The band edge of a layered potential

(a) A particle on the line has H = −d²/dx² + V (ħ²/2m = 1). V is periodic, and each period has layers of widths w = (1/2, 1, 1/2, 1/4) and heights h = (0, 10, 0, 2). Enclose the bottom E₀ of the spectrum.
(b) As in (a), with h = (0, 10, 3, 2).

Bounds are rounded outwards (lower ones down, upper ones up), the free gap is rounded down, and the rank-one test's sum is rounded up. Percentages come from the rounded numbers as printed.

(a) The bottom belongs to a periodic function, and H ≥ V + W′ − W² for any W. The mean of V is μ = (10 + 1/2)/(9/4) = 14/3, an upper bound. With W′ = μ − V, W passes the interfaces at 0, 7/3, −3, −2/3, 0 plus a constant, so centring it gives E₀ ≥ 14/3 − (8/3)² = −22/9 > −2.445, no better than min V.

On one period −d²/dx² ≥ Δ(1 − |1⟩⟨1|), with Δ ≤ 4π²/(Σw)², the free gap, and |1⟩ the normalized constant. By Cauchy–Schwarz, H ≥ E if E < Δ and Σw/(h + Δ − E) ≤ Σw/Δ. Here 64π²/81 > 15/2 = Δ, and E = 7/3 passes the rank-one test: 3/31 + 6/91 + 3/31 + 3/86 ≤ 0.2944 ≤ 3/10. So E₀ ≥ 7/3 > 2.333.

For an upper bound let g be periodic with mean zero and g″ = V − μ, so that ∫Vg = −∫g′². At depth t in each layer, the first-order correction is
  g = 47/72 − t/3 − 7t²/3: ∫g′² = 73/54, ∫g² = 4909/51840
  g = −7/72 − 8t/3 + 8t²/3: ∫g′² = 64/27, ∫g² = 8629/25920
  g = −7/72 + 8t/3 − 7t²/3: ∫g′² = 73/54, ∫g² = 4909/51840
  g = 47/72 + t/3 − 4t²/3: ∫g′² = 1/108, ∫g² = 11521/103680
In all ∫g′² = 61/12, ∫g² = 7297/11520 and ∫(V − μ)g² = 643/1080. So 1 + (3/4)g gives E₀ ≤ 14/3 + (−305/64 + 643/1920)/(9/4 + 7297/20480) < 2.967.

So 2.333 ≤ E₀ ≤ 2.967, a gap of 37% of the depth below V's mean (1.71). Numerically (uncertified) E₀ ≈ 2.9577. On the same scale the lower bounds −2.445 and 2.333 miss it by 316% and 37%, and the upper bounds 4.667 and 2.967 by 100% and 0.54%.

(b) The mean of V is μ = (10 + 3/2 + 1/2)/(9/4) = 16/3, an upper bound. With W′ = μ − V, W passes the interfaces at 0, 8/3, −2, −5/6, 0 plus a constant, so centring it gives E₀ ≥ 16/3 − (7/3)² = −1/9 > −0.112, no better than min V.

Here 64π²/81 > 15/2 = Δ, and E = 13/4 passes the rank-one test: 2/17 + 4/57 + 2/29 + 1/25 ≤ 0.2968 ≤ 3/10. So E₀ ≥ 13/4 = 3.25.

At depth t in each layer, the first-order correction is
  g = 21/32 + t/12 − 8t²/3: ∫g′² = 931/864, ∫g² = 33443/276480
  g = 1/32 − 31t/12 + 7t²/3: ∫g′² = 811/432, ∫g² = 37103/138240
  g = −7/32 + 25t/12 − 7t²/6: ∫g′² = 1021/864, ∫g² = 12347/276480
  g = 17/32 + 11t/12 − 5t²/3: ∫g′² = 133/1728, ∫g² = 10363/110592
In all ∫g′² = 809/192, ∫g² = 32423/61440 and ∫(V − μ)g² = 4397/23040. So 1 + (3/4)g gives E₀ ≤ 16/3 + (−4045/1024 + 4397/40960)/(9/4 + 97269/327680) < 3.825.

So 3.250 ≤ E₀ ≤ 3.825, a gap of 37% of the depth below V's mean (1.54). Numerically (uncertified) E₀ ≈ 3.7894. On the same scale the lower bounds −0.112 and 3.250 miss it by 253% and 35%, and the upper bounds 5.334 and 3.825 by 100% and 2.3%.